Delsarte–Yudin bounds for 98 particles on the sphere S² with the Riesz repulsion 1/r⁵

N = 98 classical particles lie on the unit sphere in ℝ³, and r is the chord between two. The energy E sums 1/r⁵ over all 4753 pairs, and E₀ is its minimum.

Bounds are rounded outwards (lower ones down, upper ones up). Gaps come from the printed bounds, and shares of the gap are rounded so that they add up.

With t = x·y = 1 − r²/2, a pair has f(t) = 1/(2 − 2t)^(5/2). The zonal polynomials of S² are P₁ = t, P₂ = (3t² − 1)/2, P₃ = (5t³ − 3t)/2, P₄ = (35t⁴ − 30t² + 3)/8, P₅ = (63t⁵ − 70t³ + 15t)/8, P₆ = (231t⁶ − 315t⁴ + 105t² − 5)/16, … By the addition theorem, each structure factor S_k = 1 + (1/49) Σ_pairs P_k(t) is a sum of squares. For h = Σ c_k P_k,
E = 4802 c₀ − 49 h(1) + Σ_pairs (f − h) + 49 Σ_(k≥1) c_k S_k,
so E₀ ≥ 4802 c₀ − 49 h(1) if h ≤ f and c₁, c₂, … ≥ 0.

Where should h touch f? The uniform moments are ⟨t^j⟩ = 0, 1/3, 0, 1/5, 0, 1/7, 0, 1/9, 0, … If S₁ to S_m vanished, a particle's 97 partners would have Σ t^j = 98⟨t^j⟩ − 1 = −1, 95/3, −1, 93/5, −1, 13, −1, 89/9, −1, … up to j = m. Rule m, the Gauss or Radau quadrature for these sums, puts w partners at each root t of a polynomial. As f's derivatives are nonnegative, its Hermite interpolant there is an h ≤ f. Each has c_k ≥ 0, and proves E₀ ≥ 49 Σ w f. The last column is the rule's own 1 + Σ w P_(m+1)(t), which no real configuration can make negative. The table skips some m, and its entries are calculated from the unrounded t and w.
m | polynomial | t (w) | f(t) | lower bound | S_(m+1)
1 | 97t + 1 | −0.010 (97) | 0.1723 | 818 | −47
2 | (t + 1)(72t − 23) | −1 (24.24), 0.319 (72.76) | 0.03125, 0.4627 | 1686 | −52
3 | 141t² + 3t − 46 | −0.582 (48.47), 0.561 (48.53) | 0.05617, 1.382 | 3418 | −36
4 | (t + 1)(115t² − 43t − 23) | −1 (10.77), −0.298 (49.67), 0.672 (36.56) | 0.03125, 0.09214, 2.862 | 5368 | −38
5 | 445t³ + 15t² − 261t − 3 | −0.777 (26.91), −0.011 (43.06), 0.755 (27.03) | 0.04198, 0.1718, 5.949 | 8297 | −30
7 | 1435t⁴ + 70t³ − 1200t² − 30t + 117 | −0.863 (16.83), −0.348 (31.55), 0.323 (31.57), 0.839 (17.05) | 0.03732, 0.08374, 0.4690, 17.08 | 15156 | −25
12 | (t + 1)(858t⁶ − 297t⁵ − 990t⁴ + 270t³ + 270t² − 45t − 10) | −1 (1.96), −0.857 (11.49), −0.548 (18.3), −0.135 (21.49), 0.300 (20.44), 0.672 (15.44), 0.913 (7.89) | 0.03125, 0.03763, 0.05933, 0.1289, 0.4317, 2.878, 78.46 | 33146 | −19
16 | degree 9 | −1 (1.14), −0.916 (6.84), …, 0.504 (13.95), 0.756 (10.48), 0.926 (6.07) | 0.03125, 0.03480, …, 1.022, 5.989, 117.3 | 39090 | −6.6
17 | degree 9 | −0.972 (3.52), −0.855 (7.89), …, 0.518 (13.3), 0.760 (10.17), 0.926 (6.01) | 0.03238, 0.03774, …, 1.096, 6.233, 118.9 | 39269 | 2.3
At m = 18, the rule has a root outside (−1, 1). Rule 17 has S₁₉ = 20, S₂₀ = −1.2, S₂₁ = −8.1, S₂₂ = 1.8, S₂₃ = −1.6.

For an explicit h of degree 5, round the nodes to −0.8, −0.8, 0, 0, 0.8, 0.8 (doubled where h is tangent). Calculated unrounded and shown to 4 decimals, f's divided differences are
order 0: 0.0407, 0.0407, 0.1768, 0.1768, 9.8821, 9.8821
order 1: 0.0565, 0.1701, 0.4419, 12.1317, 123.5265
order 2: 0.1421, 0.3398, 14.6122, 139.2435
order 3: 0.2471, 8.9203, 155.7892
order 4: 5.4207, 91.7931
order 5: 53.9827
h = 0.0407 + 0.0565(t + 0.8) + 0.1421(t + 0.8)² + 0.2471(t + 0.8)²t + 5.4207(t + 0.8)²t² + 53.9827(t + 0.8)²t²(t − 0.8)
= 0.1768 + 0.4419t − 23.6324t² − 25.6287t³ + 48.6069t⁴ + 53.9827t⁵
= 2.0207 + 8.2002 P₁ + 12.0204 P₂ + 13.7408 P₃ + 11.1101 P₄ + 6.8549 P₅.
Here f − h = (t + 0.8)²t²(t − 0.8)² f⁽⁶⁾(ξ)/720 ≥ 0, h(1) = 53.947 and E₀ ≥ 7059.

Rule 17 violates S₂₀ ≥ 0. Linear programs go further, with h ≤ f proved in interval arithmetic.
degree | k > 17 held at S_k ≈ 0 | nearest shells t (w) with w ≥ 0.01, uncertified | lower bound | next S_k ≤ −0.002 (k ≤ 44) | seconds
20 | 20 | 0.518 (13.29), 0.76 (10.17), 0.926 (6.01) | 39271 | S₂₁ = −9.2 | 0.2
21 | 20, 21 | 0.522 (13.06), 0.76 (10.1), 0.926 (6) | 39297 | S₂₂ = −6.1 | 0.2
22 | 20, 21, 22 | 0.525 (12.79), 0.761 (10.04), 0.926 (5.99) | 39317 | S₂₃ = −11 | 0.2
23 | 20, 21, 22, 23 | 0.535 (11.82), 0.762 (9.9), 0.926 (5.97) | 39355 | S₂₄ = −9.8 | 0.2
44 | 20, 21, 22, 23, 24, 25, 26, 27, 28, 29, 30, 31, 34, 35, 36, 39, 40, 41, 42, 43, 44 | 0.719 (5.53), 0.787 (5.47), 0.927 (5.85) | 39588 | – | 0.5

The best of 1000 numerical descents has, numerically, the point group C2, 49 kinds of site and the Delaunay coordinations 5 (×12), 6 (×86), with t from −1 to 0.937. Its verified energy gives 39588 ≤ E₀ ≤ 40435. Relative to the upper bound, the gap is 98% at degree 1, 96% at 2, 92% at 3, 87% at 4, 79% at 5, 63% at 7, 18% at 12, 3.3% at 16, 2.9% at 17, 2.9% at 20, 2.8% at 21, 2.8% at 22, 2.7% at 23 and 2.1% at 44.

Of the remaining gap of 847, Σ (f − h) supplies 52.3% (all shares are uncertified, and from unrounded values). Here the trial's pairs are assigned to the relaxed optimum's nearest shell in t, for the first 7 of 20:
r | partners, relaxed | partners, trial | share of gap
0.382 | 5.85 | 5.88 | 48.8%
0.653 | 5.47 | 5.61 | 2.9%
0.750 | 5.53 | 5.59 | 0.4%
0.973 | 9.85 | 9.88 | 0.2%
1.090 | 4.99 | 5.33 | under 0.1%
1.239 | 5.18 | 4.18 | under 0.1%
1.282 | 7.61 | 8.37 | under 0.1%
The S_k supply 47.7%, with 20.8% from those that the next table leaves out. Forbidding P_k at degree 44 adds the last column to the relative gap. A 0 means zero within the solvers' tolerance.
k | c_k | relaxed S_k | trial S_k | share of gap | loss
1 | 59.6 | 0 | 1.2×10⁻⁷ | under 0.1% | 97%
2 | 91.6 | 0 | 0.00012 | 0.1% | 95%
14 | 16.3 | 0 | 0.070 | 6.6% | 8.3%
15 | 8.72 | 0 | 0.034 | 1.7% | 4.6%
16 | 3.80 | 0 | 0.19 | 4.3% | 1.6%
17 | 1.07 | 0 | 0.92 | 5.7% | 0.28%
18 | 0 | 10 | 10 | 0% | 0
19 | 0 | 5.6 | 2.1 | 0% | 0
20 | 0.553 | 0 | 1.1 | 3.5% | 0.23%
22 | 1.82 | 0 | 0.48 | 5.0% | 0.40%

No slack term can exceed the gap, so a ground state has every r ≥ 0.23 (by interval bounds on the last f − h; the trial's least is 0.355) and S₁ ≤ 847/(49c₁) ≤ 0.30, or |Σx| ≤ 5.5.